Ground state of a quantum tree with two Dirichlet ends

The wires are AC, AD, DE, DF, BO, BO of length 1; AB, EG, EH of length 3. On each, the Hamiltonian is −d²/dx². At an end marked O, ψ = 0. At the vertices A to H, ψ is continuous and its outgoing slopes add up to zero. Bound the lowest level λ₁.

Bounds are rounded outwards (lower ones down, upper ones up), and the tabulated energies are rounded up. Gaps come from the printed bounds.

The total length is 15, and cutting AB, AC, AD, DE, DF, EG or EH would isolate a part from O, so rearrangement onto an interval with one free end gives λ₁ ≥ π²/900 ≥ 0.0109.

The torsion function w solves −w″ = 1. Its vertex values, named after the vertices, obey Σ(own − neighbour's)/ℓ = Σℓ/2, summed over a vertex's wires, of lengths ℓ:

14A − 2B − 6C − 6D = 15
−2A + 14B = 15
−2A + 2C = 1
−2A + 6D − 2E − 2F = 3
−6D + 10E − 2G − 2H = 21
−2D + 2F = 1
−2E + 2G = 9
−2E + 2H = 9

So (A, B, C, D, E, F, G, H) = (83, 14, 84, 100, 113, 101, 122, 122)/2.

wire | ℓ | w, with x from the first end | maximum | ∫w | ∫w²
AB | 3 | 83/2 − 10x − x²/2 | 83/2 at A | 75 | 2173
AC | 1 | 83/2 + x − x²/2 | 42 at C | 251/6 | 1750
AD | 1 | 83/2 + 9x − x²/2 | 50 at D | 275/6 | 2107
DE | 1 | 50 + 7x − x²/2 | 113/2 at E | 160/3 | 2848
DF | 1 | 50 + x − x²/2 | 101/2 at F | 151/3 | 2533
EG | 3 | 113/2 + 3x − x²/2 | 61 at G | 357/2 | 10626
EH | 3 | 113/2 + 3x − x²/2 | 61 at H | 357/2 | 10626
BO | 1 | 7 − 13x/2 − x²/2 | 7 at B | 43/12 | 17
BO | 1 | 7 − 13x/2 − x²/2 | 7 at B | 43/12 | 17

For a positive function, the least value of −w″/w is a lower bound (Barta), so λ₁ ≥ 1/max w ≥ 0.01639. As a trial state, w gives λ₁ ≤ ∫w/∫w² ≈ 630.5/32697, at most 0.01929.

A bound on λ₂ comes from the trace of the Green function. Between vertices it is the inverse R of the conductance matrix, and 2R has the lower triangle

A: 7
B: 1 1
C: 7 1 9
D: 7 1 7 9
E: 7 1 7 9 11
F: 7 1 7 9 9 11
G: 7 1 7 9 11 9 17
H: 7 1 7 9 11 9 11 17

Setting ψ = 0 at all vertices lowers no level, and reduces Σ1/λₙ by T = Σℓ(Rᵤᵤ + Rᵤᵥ + Rᵥᵥ)/3 = (27 + 23 + 23 + 29 + 29 + 117 + 117 + 1 + 1)/6 = 367/6. It leaves the lowest levels π²/9 and π²/9. So 1/λ₁ ≤ T + 9/π², or λ₁ ≥ 0.01610, and 1/λ₂ ≤ T + 18/π² − 1/0.01929, or λ₂ ≥ 0.0896.

The energy of w is 630.5/32697 ≈ 0.019283, and its variance is 15/32697 − 0.019283² ≈ 8.69×10⁻⁵. Temple's bound is 0.019283 − 8.69×10⁻⁵/(0.0896 − 0.019283), so λ₁ ≥ 0.01804, above Barta's 0.01639. Each further step solves −v″ = w and replaces w by v. The table gives its energy and variance, and Temple's bound both with λ₂ ≥ 0.0896 and with λ₂ ≥ 0.23, which an exact count of levels proves.

step | upper | variance | lower, with 0.0896 | with 0.23 | smaller gap/upper | time so far
1 | 0.019283 | 8.69×10⁻⁵ | 0.01804 | 0.01887 | 2.1% | <1 ms
2 | 0.01913617 | 1.69×10⁻⁷ | 0.01913377 | 0.01913536 | 0.0042% | 2 ms
3 | 0.01913542974 | 1.065×10⁻⁹ | 0.0191354146 | 0.0191354246 | 2.7×10⁻⁵% | 4 ms